The C5–N1 π bond order in 3-fluoropyrrole from density matrices under an energy cap

3-Fluoropyrrole, C₄H₄FN, is the planar ring NH–CH–C(F)–CH–CH, numbered 1 to 5 in that order, with F6 on C3. The ring atoms lie on a circle in the yz plane, with z pointing from its centre to N1 and numbers increasing from +z towards +y, and outside bonds are radial. It has N1–C2 = 1.37, C2–C3 = 1.38, C3–C4 = 1.42, C4–C5 = 1.39, C5–N1 = 1.37, C3–F6 = 1.33, N–H = 1.01 and C–H = 1.09 Å. Ĥ is the Coulomb Hamiltonian of 8 π electrons (36 more are frozen) in 6 orbitals: π₁² π₂² π₃² π₄² of Hartree–Fock (RHF) in cc-pVDZ, and the 2 virtual π combinations closest to the STO-3G space. Its rounded integrals define a finite-basis problem, not the continuum one. Energies are in mEh, with totals counted from E(RHF) = −307.674 Eh. The Fock levels are π₁ −682 (83% on F6), π₂ −572 (49% on N1), π₃ −349 (40% on C4), π₄ −302 (40% on C2), π₅ 278 (34% on C5) and π₆ 359 (38% on C3). Percentages are uncertified weights of orbitals on atoms and, below, of vectors in excitations i → a of the RHF determinant (only the largest are listed).

ψ is the lowest of 105 ¹A′ states (in Cs), and A is the C5–N1 π bond order, ½(u†v + v†u) summed over spin, for their atomic p_x orbitals u and v. Operators are projected on these states. Atomic orbitals are the valence STO-3G functions, projected on the active orbitals and Löwdin-orthogonalized. Enclose ⟨A⟩ in ψ by semidefinite programs over the 372 elements of the one- and two-electron density matrices, given the electron number N, the spin S and an upper bound U on the energy. Bounds are rounded outwards. Widths are taken from the printed bounds; other table entries, intermediate steps and diagnostics use unrounded values.

The one-electron matrix of A has the rounded eigenvalues −0.5, 0 (×4), 0.5. Filling the unrounded ones from either end with 4 pairs gives A₋ = −1 ≤ A ≤ A₊ = 1. Shell by shell, RHF gives 2×0.0059 (π₁) + 2×0.2951 (π₂) − 2×0.0794 (π₃) + 2×0.0360 (π₄) ≈ 0.515. Every state has ⟨O†O⟩ ≥ 0 for O ~ aa (D), a†a† (Q) and a†a (G), and ⟨O†O + OO†⟩ ≥ 0 for aaa (T1) and a†aa (T2). For O ~ a†a that keep its spin and spatial symmetry, the eigenstate ψ also obeys 15 Brillouin equations ⟨[Ĥ, O]⟩ = 0 (B) and, being the lowest, stability, ⟨[O†, [Ĥ, O]]⟩ ≥ 0 (St). So ⟨A⟩ lies between the extremes of A over all density matrices that pass these tests and have ⟨Ĥ⟩ ≤ U; no gap is needed. With U = −47.07, from full CI, verified dual solutions give these intervals, whose widths are in units of 0.0213, the distance from RHF's 0.5151 to the uncertified true 0.4938:
conditions | largest block | seconds | energy ≥ | ⟨A⟩ | width
D and occupations ≤ 2 | 21 | 0.16 | −2600 | [A₋, A₊] | 94
DQ | 21 | 0.29 | −95 | [0.21, 0.73] | 24
DQG | 36 | 0.78 | −50.2 | [0.42, 0.56] | 6.6
DQG + B | 36 | 0.79 | −50.2 | [0.466, 0.516] | 2.3
DQG + T1 + T2 | 216 | 17 | −47.087 | [0.4890, 0.4986] | 0.45
DQG + T1 + T2 + B | 216 | 17 | −47.087 | [0.4921, 0.4954] | 0.15

B removes 64% of the DQG width. It cannot raise the energy bound, since the relaxed set is closed under orbital rotations. T1 and T2 take the distance from that bound to U from 3.13 to 0.017, for which a square-root law predicts a width of 0.14×√(0.017/3.13) ≈ 0.010; it is 0.0096. Keeping occupations between 0 and 2, DQG + B gives [0.461, 0.524] without D, [0.41, 0.55] without Q and [0.32, 0.59] without G.

On states of this N and S, with the squares O†O sorted by O's spin, the DQG certificates read, with rounded multipliers, A − 0.42 ⪰ 0.0113(U − Ĥ) + squares, whose mean in ψ includes 32% from singlet G, 26% from singlet Q and 19% from triplet Q; and 0.56 − A ⪰ 0.0104(U − Ĥ) + squares, whose mean in ψ includes 30% from singlet G, 27% from singlet Q and 21% from triplet Q. DQG's extreme one-electron density matrices (uncertified) differ most in:
element | of A | at the minimum | in ψ | at the maximum
π₃–π₅ | 0.192 | −0.084 | −0.007 | 0.065
π₄–π₅ | 0.11 | −0.043 | −0.005 | 0.043
π₂–π₆ | 0.122 | −0.043 | 0.002 | 0.043
π₃–π₆ | 0.096 | −0.039 | −0.003 | 0.033
The minimum has |⟨[Ĥ, O]⟩| = 66 for the rotation of π₃ into π₅, and a violated doublet T2 condition, led by a†(π₄) a(π₃) a(π₅). The maximum has |⟨[Ĥ, O]⟩| = 68 for the rotation of π₃ into π₅, and a violated doublet T2 condition, led by a†(π₄) a(π₃) a(π₅).

Looser caps give these intervals, beside the extremes over genuine states under the same cap:
cap U | all ¹A′ states (uncertified) | DQG | DQG + B | DQG + B + St
none | – | [A₋, A₊] | [−0.80, 0.95] | [−0.12, 0.79]
0 (RHF) | [0.21, 0.73] | [0.20, 0.74] | [0.35, 0.59] | [0.35, 0.59]
−45.9 (CISD) | [0.452, 0.534] | [0.41, 0.57] | [0.462, 0.520] | [0.462, 0.520]
−47.07 (full CI) | [0.4915, 0.4960] | [0.42, 0.56] | [0.466, 0.516] | [0.466, 0.516]

Under the RHF and CISD caps, DQG + B gives a narrower interval than perfect knowledge of which density matrices belong to states would. With no cap, B and St leave 46% of DQG's interval, and B alone 88%. The RHF value, 0.515101, is first excluded by DQG + T1 + T2, and DQG + T1 + T2 + B proves that correlation in this space lowers ⟨A⟩ by 0.0197 to 0.0231.